Charge transfer with three strictly correlated electrons on 9 sites of a honeycomb lattice

A finite lattice model has three electrons, at most one per site. Along two unit vectors at 60°, the sites are A (3,0), B (1,1), C (2,1), D (4,1), E (0,2), F (2,2), G (3,2), H (0,3), J (1,3):

      A
   B C   D
  E   F G
   H J

The Coulomb pair energy 60/r is rounded to w = 60, 35, 30, 23, 20, 17, 17 at squared distances r² = 1, 3, 4, 7, 9, 12, 13. For 0 ≤ x ≤ 0.8 the mean occupations are ρ = A 0.9 − x, B 0.2, C 0.3, D 0.3, E x, F 0.3, G 0.8 − x, H 0.1, J 0.1 + x. A plan is a mixture of configurations (lists of occupied sites) with these means, and V(x) is the least mean repulsion of any plan.

The pair energies are
   B  C  D  E  F  G  H  J
A 35 60 35 23 35 30 20 23
B    60 20 60 35 23 35 30
C       30 35 60 35 30 35
D          17 35 60 17 23
E             30 20 60 35
F                60 35 60
G                   23 35
H                      60

Lower bounds. For a potential u on the sites, let c be the least of repulsion minus summed u over the 84 configurations. Averaging over a plan gives V(x) ≥ c + Σ u_i ρ_i(x), a line of slope u_E + u_J − u_A − u_G. Each u below is optimal at the stated x, and a configuration that attains c is in brackets.
1. At x = 0, u = (37, 15, 52, 37, 0, 52, 57, 0, 15) has c = 88 − 109 = −21 (ABG) and Σuρ = 125.7 − 79x, so V ≥ 104.7 − 79x.
2. At x = 0.8, u = (6, 21, 30, 0, 23, 50, 15, 25, 43) has c = 88 − 79 = 9 (AEF) and Σuρ = 52.4 + 45x, so V ≥ 61.4 + 45x.
3. Lines 1 and 2 cross at x ≈ 0.35, where u = (15, 15, 30, 2, 0, 32, 17, 0, 15) has c = 88 − 47 = 41 (ABG) and Σuρ = 50.8 − 17x, so V ≥ 91.8 − 17x.
4. Lines 1 and 3 cross at x ≈ 0.21, where u = (32, 17, 49, 19, 2, 51, 36, 0, 17) has c = 88 − 85 = 3 (ABG) and Σuρ = 98.4 − 49x, so V ≥ 101.4 − 49x.
5. Lines 2 and 3 cross at x ≈ 0.49, where u = (6, 6, 21, 0, 8, 30, 15, 8, 23) has c = 88 − 44 = 44 (AEF) and Σuρ = 37 + 10x, so V ≥ 81 + 10x.
6. Lines 1 and 4 cross at x = 0.11, where u = (37, 17, 54, 19, 2, 51, 36, 0, 17) has c = 88 − 90 = −2 (ABG) and Σuρ = 104.4 − 54x, so V ≥ 102.4 − 54x.
7. Lines 2 and 5 cross at x = 0.56, where u = (6, 15, 30, 0, 17, 41, 15, 19, 34) has c = 88 − 64 = 24 (AEF) and Σuρ = 47 + 30x, so V ≥ 71 + 30x.
8. Lines 1 and 6 cross at x ≈ 0.09, where u = (37, 17, 54, 37, 2, 54, 57, 0, 17) has c = 88 − 111 = −23 (ABG) and Σuρ = 127.5 − 75x, so V ≥ 104.5 − 75x.
9. Lines 2 and 7 cross at x = 0.64, where u = (6, 15, 30, 0, 17, 50, 15, 19, 43) has c = 88 − 73 = 15 (AEF) and Σuρ = 50.6 + 39x, so V ≥ 65.6 + 39x.

Upper bounds. At both ends, and wherever the highest line changes, a plan attains it:
x = 0: 0.2 ABG + 0.2 ACG + 0.2 ADF + 0.1 AFG + 0.1 AGH + 0.1 AGJ + 0.1 CDG costs 0.2·88 + 0.2·125 + 0.2·105 + 0.1·125 + 0.1·73 + 0.1·88 + 0.1·125 = 104.7.
Lines 1 and 8, x = 0.2/4 = 0.05: 0.25 ADF + 0.2 ABG + 0.15 ACG + 0.15 AGJ + 0.1 CGH + 0.05 AEG + 0.05 AFG + 0.05 CDG costs 0.25·105 + 0.2·88 + 0.15·125 + 0.15·88 + 0.1·88 + 0.05·73 + 0.05·125 + 0.05·125 = 100.75.
Lines 8 and 6, x = 2.1/21 = 0.1: 0.3 ADF + 0.2 ABG + 0.1 ACG + 0.1 AEG + 0.1 AGJ + 0.1 CGH + 0.1 CGJ costs 0.3·105 + 0.2·88 + 0.1·125 + 0.1·73 + 0.1·88 + 0.1·88 + 0.1·105 = 97.
Lines 6 and 4, x = 1/5 = 0.2: 0.2 ABG + 0.2 ADF + 0.1 AEF + 0.1 AEG + 0.1 AGJ + 0.1 CDJ + 0.1 CGH + 0.1 CGJ costs 0.2·88 + 0.2·105 + 0.1·88 + 0.1·73 + 0.1·88 + 0.1·88 + 0.1·88 + 0.1·105 = 91.6.
Lines 4 and 3, x = 9.6/32 = 0.3: 0.2 AEF + 0.2 AGJ + 0.2 CDJ + 0.1 ABG + 0.1 AEG + 0.1 BDF + 0.1 CGH costs 0.2·88 + 0.2·88 + 0.2·88 + 0.1·88 + 0.1·73 + 0.1·90 + 0.1·88 = 86.7.
Lines 3 and 5, x = 10.8/27 = 0.4: 0.3 AEF + 0.3 CDJ + 0.2 BGJ + 0.1 AEG + 0.1 AGH costs 0.3·88 + 0.3·88 + 0.2·88 + 0.1·73 + 0.1·73 = 85.
Lines 5 and 7, x = 10/20 = 0.5: 0.3 AEF + 0.2 BGJ + 0.2 CDJ + 0.1 AEJ + 0.1 CGH + 0.1 DEJ costs 0.3·88 + 0.2·88 + 0.2·88 + 0.1·81 + 0.1·88 + 0.1·75 = 86.
Lines 7 and 9, x = 5.4/9 = 0.6: 0.2 AEF + 0.2 BGJ + 0.2 CEJ + 0.2 DEJ + 0.1 AFH + 0.1 CDJ costs 0.2·88 + 0.2·88 + 0.2·105 + 0.2·75 + 0.1·90 + 0.1·88 = 89.
Lines 9 and 2, x = 4.2/6 = 0.7: 0.3 CEJ + 0.2 DEJ + 0.1 AEF + 0.1 AFH + 0.1 BDJ + 0.1 BGJ + 0.1 EFJ costs 0.3·105 + 0.2·75 + 0.1·88 + 0.1·90 + 0.1·73 + 0.1·88 + 0.1·125 = 92.9.
x = 0.8: 0.3 CEJ + 0.2 DEJ + 0.2 EFJ + 0.1 AEJ + 0.1 BDJ + 0.1 BFH costs 0.3·105 + 0.2·75 + 0.2·125 + 0.1·81 + 0.1·73 + 0.1·105 = 97.4.
Mixing neighbouring plans attains it in between, so V is exact throughout. Its greatest sag below its end-to-end chord is 16.05, and relative to that the largest gap was 55% with 2 lines, 18% with 3, 15% with 4, 7.5% with 5 or 6 and 2.2% with 7 or 8.

At a kink two potentials are optimal, so their difference stops a combination of counts n from fluctuating:
x | slope | in every optimal plan
0.05 | −79 → −75 | n(ADGH) = 2
0.1 | −75 → −54 | 7n(G) + 6n(D) + n(F) = 7, and also n(DG) = 1
0.2 | −54 → −49 | n(AC) = 1
0.3 | −49 → −17 | 19n(H) + 17n(BEJ) + 2n(AD) = 19, and also n(ADH) = 1
0.4 | −17 → 10 | 17n(EHJ) + 7n(DFG) = 24
0.5 | 10 → 30 | 11n(FHJ) + 9n(BCE) = 20
0.6 | 30 → 39 | n(FJ) = 1
0.7 | 39 → 45 | n(BEH) = 1
For any bias b between −49 and −17, V(x) − bx is least at x = 0.3.